Zero-point energy of ²⁰⁹Bi³⁵Cl from local energies

The ³Σ⁻ state of ²⁰⁹Bi³⁵Cl, not rotating and with electron spin ignored, is modelled in cm⁻¹ on the whole line by

H = −1.103 d²/dx² + V, V = 25710y² + 1500y⁴, y = 1 − e⁻ˣ < 1.

Here x = 1.4(r − 2.463) for a bond length r in Å, and the reduced mass 29.956 u gives the kinetic coefficient K = 1.103. V was fitted to CCSD(T)/def2-TZVPP energies from 2.25 to 2.77 Å (rms error 1 cm⁻¹ about its unrounded minimum) and made to keep a single well outside that range; the rounded numbers define H.

Enclose the lowest eigenvalue E₀, and test the spectroscopic formulas for ²⁰⁹Bi³⁵Cl against it. All claims are about this model, not about experiment.

Bounds, including any figure marked "at least", are rounded outwards (lower ones down, upper ones up). Slacks and percentages come from the printed numbers.

Expanding, V = 25710(x² − x³ + 0.6417x⁴ + …). Perturbation theory then gives levels Y₀₀ + ωₑ(v + ½) − ωₑxₑ(v + ½)², with ωₑ = 2√(1.103·25710) = 336.797447, ωₑxₑ = 1.006471 and Dunham's constant Y₀₀ = 0.024132.

A Morse curve D(y − η)² has levels (2v + 1)√(KD)(1 − η) − K(v + ½)². With D = 25720 and η = 0, V minus that curve is about −10y² + 1500y⁴, which is at least −0.017 (lowest at y = −0.058). So

E₀ ≥ √(1.103·25720) − 1.103/4 − 0.017 ≥ 168.138.

For A = d/dx + W(y), H = K A†A + U with U = V − KW² + K(1 − y)dW/dy, so E₀ ≥ min U. A linear W repeats the Morse comparison. A term wy² in W keeps U bounded below for |w| < √(1500/1.103) = 36.9. Take

W = −0.5 + 152.7y,
U ≈ 168.1524 − 8.971y² + 1500y⁴.

U has minima 168.1389 at y = −0.055 and 168.1389 at y = 0.055, so E₀ ≥ 168.138. That is no real gain over the Morse bound. It is still 0.033 under the best upper bound below, 168.1710999. In an uncertified grid solution the discarded K⟨A†A⟩ accounts for 1.8×10⁻⁵ cm⁻¹, and the rest is the mean of U above the bound.

From above, take φ = exp(−152.3x − 152.8e⁻ˣ). Integrating by parts, 305.6⟨yⁿ⁺¹⟩ = (1 − n)⟨yⁿ⟩ + n⟨yⁿ⁻¹⟩, so ⟨y⟩ = 0.003272, ⟨y²⟩ = 0.00327225131, ⟨y³⟩ = 1.071×10⁻⁵ and ⟨y⁴⟩ = 3.20528×10⁻⁵. The kinetic energy is 1.103·152.3/2, and

E₀ ≤ ⟨H⟩ ≈ 83.9934500 + 84.1295812 + 0.0480792, at most 168.171111.

The local energy Hφ/φ ≈ 168.263 − 42.67y² + 1500y⁴ has variance σ² = 0.010231. Also V ≥ 25700y², which puts E₁ above 502.6. Temple's inequality, E₀ ≥ ⟨H⟩ − σ²/(E₁ − ⟨H⟩), then lowers ⟨H⟩ by 0.010231/(502.6 − 168.171111) ≈ 0.0000306, to E₀ ≥ 168.171079.

Now multiply φ by a polynomial F(y). Any positive ψ gives Barta's bound E₀ ≥ min Hψ/ψ, which is the factorization with W = −ψ′/ψ; a linear program chooses F for it. Temple's bound uses the F of lowest energy (Ritz's). Each slack is the distance below 168.1710999, relative to the anharmonic shift |E₀ − ωₑ/2| = 0.228.

degree ≤ | Barta | slack | Temple | slack | Ritz (upper) | time
0 | 167.95 | 97% | 168.171079 | 0.0092% | 168.171111 | 200 ms
2 | 168.137 | 15% | 168.171084 | 0.0070% | 168.1711048 | 400 ms
4 | 168.139 | 14% | 168.1710996 | 0.00013% | 168.1711000 | 500 ms
6 | 168.17043 | 0.29% | 168.1710998 | 4.4×10⁻⁵% | 168.1710999 | 700 ms
8 | 168.171083 | 0.0074% | 168.1710998 | 4.4×10⁻⁵% | 168.1710999 | 2.1 s

Barta's certificate for degree ≤ 4 is F = 1 + 0.00013y + 0.05y² + 0.045y³ + 0.006y⁴. Its local energy dips to 168.1396 at y = −0.056 and 168.1397 at y = 0.052, while φ has an rms width of 0.057 in y. Sturm's theorem shows that neither F nor (H − 168.139)(Fφ)/φ has a root with y ≤ 1.

Barta's bound passes Temple's for φ alone at degree 8. For ²⁰⁹Bi³⁵Cl the best enclosure is 168.1710998 ≤ E₀ ≤ 168.1710999 cm⁻¹. Hence ωₑ/2 = 168.399 is too high by at least 0.22, ωₑ/2 − ωₑxₑ/4 = 168.1471 is too low by at least 0.023 and ωₑ/2 − ωₑxₑ/4 + Y₀₀ = 168.171238 is too high by at least 0.00013.

Gaps and ratios use the printed bounds unless stated. Intermediate decimals and uncertified values are each rounded from full precision. The final lower bound is the table's at degree 6, and the worked certificates are lower rungs.